The order of the levels of a Coulomb-plus-square-root potential for strangeonium

In the continuum in three dimensions, H = −2∇² + V(r), in GeV and GeV⁻¹, for two quarks of mass 0.5, with V(r) = −0.2/r + 0.7√r. A level's label starts with its number of radial nodes plus one. In what order do the lowest levels come, and how short a proof does each step have?

Bounds are rounded outwards (lower ones down, upper ones up), and each staircase's heights away from the curve that it bounds, sometimes with an extra margin. Gaps between levels come from the printed numbers.

At a fixed energy ε, w = √r times the radial function obeys w″ = Qw in the variable ln r, with Q = (ℓ + ½)² + 0.5r²(V − ε). By Sturm's theorem its zeros count the sector's levels below ε, and raising Q can only remove zeros. So a staircase above Q can prove that one level is below ε, and a staircase below Q that the next is above. The table lists consecutive levels from a validated integration, with the running number of states, not counting spin. It then gives the uncertified kinetic energy, the gap to the next level, between the middles of their intervals and relative to the lower one's kinetic energy, a separating ε, and the fewest steps found for the two staircases, with at most 60 each and round radii.

level | E between | states | ⟨T⟩ | gap | ε | steps
1s | 1.5046 and 1.5047 | 1 | 0.349 | 125% | 1.8 | 5 + 3
1p | 1.9425 and 1.9426 | 4 | 0.415 | 51% | 2.01 | 13 + 9
2s | 2.1552 and 2.1553 | 5 | 0.460 | 23% | 2.23 | 22 + 14
1d | 2.2632 and 2.2633 | 10 | 0.472 | 36% | 2.35 | 9 + 13
2p | 2.4323 and 2.4324 | 13 | 0.506 | 19% | 2.5 | 20 + 15
1f | 2.5262 and 2.5263 | 20 | 0.520 | 14% | 2.55 | 23 + 42
3s | 2.5992 and 2.5993 | 21 | 0.541 | 13% | 2.65 | 43 + 60
2d | 2.6691 and 2.6692 | 26 | 0.549 | 15% | 2.73 | 19 + 15
1g | 2.7530 and 2.7531 | 35 | 0.563 | – | – | –

Three of these pairs of staircases are written out below. On a step of height ±k², let a be k times its length in ln r. Then y = w′/w becomes k(y + k tanh a)/(k + y tanh a) for +k², and k(y − k tan a)/(k + y tan a) for −k². A finite first step starts w at y = k, and the last step adds a zero if it's entered with y < −k. A wall is an infinitely high step, which starts w at zero or ends the count. Each row gives the radius where a step ends, its height (proved in interval arithmetic), a, the new y and the zeros so far. The proof itself uses unrounded a and y.

For 1p < 2.01, Q = 2.25 − 0.1r − 1.005r² + 0.35r^(5/2), and a staircase above Q must give at least one zero:
r | height | a | y | zeros
1.55 | 2.26 | – | 1.503 | 0
2.2 | 0.73 | 0.2992 | 1.159 | 0
2.75 | −0.32 | 0.1262 | 0.8629 | 0
3.3 | −1.23 | 0.2022 | 0.5481 | 0
3.9 | −2.1 | 0.2421 | 0.1740 | 0
4.5 | −2.91 | 0.2441 | −0.2447 | 0
6.2 | −3.5 | 0.5995 | −1.673 | 0
7 | −2.32 | 0.1849 | −2.464 | 0
7.9 | 0.14 | 0.04526 | −3.484 | 0
9 | 5 | 0.2915 | −5.106 | 0
10.5 | 15.44 | 0.6057 | −10.04 | 0
14.5 | 69.72 | 2.695 | 9.223 | 1
∞ | wall | – | – | 1

For 2s > 2.01, Q = 0.25 − 0.1r − 1.005r² + 0.35r^(5/2), and a staircase below Q must give at most one zero:
r | height | a | y | zeros
0.31 | 0.14 | – | 0.3742 | 0
0.67 | −0.14 | 0.2884 | 0.2030 | 0
1 | −0.51 | 0.2860 | −0.006493 | 0
1.4 | −1.05 | 0.3448 | −0.3753 | 0
1.9 | −1.83 | 0.4131 | −1.102 | 0
2.6 | −2.99 | 0.5424 | −3.482 | 0
8 | −5.88 | 2.725 | −1.475 | 1
10 | −1.52 | 0.2751 | −2.751 | 1
∞ | 9.42 | – | k ≈ 3.069 | 1

For 1d < 2.35, Q = 0.025(250 − 4r − 47r² + 14r^(5/2)), and a staircase above Q must give at least one zero:
r | height | a | y | zeros
2.8 | 6.26 | – | 2.502 | 0
3.9 | 1.35 | 0.3850 | 1.636 | 0
4.8 | −1.49 | 0.2535 | 0.9795 | 0
5.8 | −3.63 | 0.3606 | 0.2188 | 0
8.6 | −5.5 | 0.9238 | −2.568 | 0
9.9 | −1.96 | 0.1971 | −4.494 | 0
11.5 | 6.68 | 0.3872 | −9.877 | 0
15.5 | 53.46 | 2.182 | 8.674 | 1
∞ | wall | – | – | 1

For 2p > 2.35, Q = 0.025(90 − 4r − 47r² + 14r^(5/2)), and a staircase below Q must give at most one zero:
r | height | a | y | zeros
1.05 | 1.2 | – | 1.095 | 0
1.6 | 0.2 | 0.1884 | 0.8095 | 0
2.05 | −0.8 | 0.2217 | 0.5049 | 0
2.5 | −1.9 | 0.2735 | 0.1072 | 0
2.85 | −2.8 | 0.2193 | −0.2620 | 0
3.2 | −3.7 | 0.2228 | −0.7200 | 0
3.7 | −5 | 0.3246 | −1.651 | 0
4.5 | −7 | 0.5179 | −4.902 | 0
9.3 | −10.8 | 2.386 | −0.7499 | 1
10.5 | −8 | 0.3433 | −1.945 | 1
12 | −3.4 | 0.2462 | −3.277 | 1
14 | 6.4 | 0.3900 | −4.505 | 1
∞ | 27.2 | – | k ≈ 5.215 | 1

For 2d < 2.73, Q = 6.25 − 0.1r − 1.365r² + 0.35r^(5/2), and a staircase above Q must give at least two zeros:
r | height | a | y | zeros
1.8 | 6.3 | – | 2.510 | 0
2.4 | 3.2 | 0.5146 | 2.017 | 0
2.9 | 1.3 | 0.2158 | 1.642 | 0
3.3 | −0.5 | 0.09137 | 1.301 | 0
3.7 | −2 | 0.1618 | 0.9301 | 0
4.1 | −3.5 | 0.1920 | 0.5164 | 0
4.5 | −5.1 | 0.2102 | 0.03290 | 0
4.9 | −6.8 | 0.2221 | −0.5543 | 0
5.4 | −8.4 | 0.2816 | −1.474 | 0
6 | −10.3 | 0.3381 | −3.104 | 0
8.5 | −12.6 | 1.236 | 8.781 | 1
11 | −19.4 | 1.136 | −0.1310 | 1
12 | −16.9 | 0.3577 | −1.688 | 1
13 | −12.4 | 0.2819 | −3.144 | 1
14 | −6 | 0.1815 | −4.701 | 1
15 | 2.7 | 0.1134 | −6.669 | 1
17 | 27.2 | 0.6528 | −13.79 | 1
21.5 | 123.4 | 2.609 | 12.29 | 2
∞ | wall | – | – | 2

For 1g > 2.73, Q = 20.25 − 0.1r − 1.365r² + 0.35r^(5/2), and a staircase below Q must give no zeros:
r | height | a | y | zeros
4.5 | 7.19 | – | 2.681 | 0
5.3 | 4.01 | 0.3277 | 2.328 | 0
5.9 | 1.73 | 0.1411 | 2.013 | 0
6.5 | −0.38 | 0.05970 | 1.654 | 0
7 | −1.97 | 0.1040 | 1.342 | 0
7.5 | −3.37 | 0.1267 | 1.014 | 0
8 | −4.56 | 0.1378 | 0.6734 | 0
8.6 | −5.66 | 0.1721 | 0.2478 | 0
11 | −6.6 | 0.6323 | −1.527 | 0
12 | −5.56 | 0.2052 | −2.331 | 0
13 | −2.92 | 0.1368 | −3.160 | 0
14 | 1.53 | 0.09167 | −3.975 | 0
15 | 7.98 | 0.1949 | −4.706 | 0
17 | 16.62 | 0.5103 | −6.101 | 0
∞ | 41.11 | – | k ≈ 6.412 | 0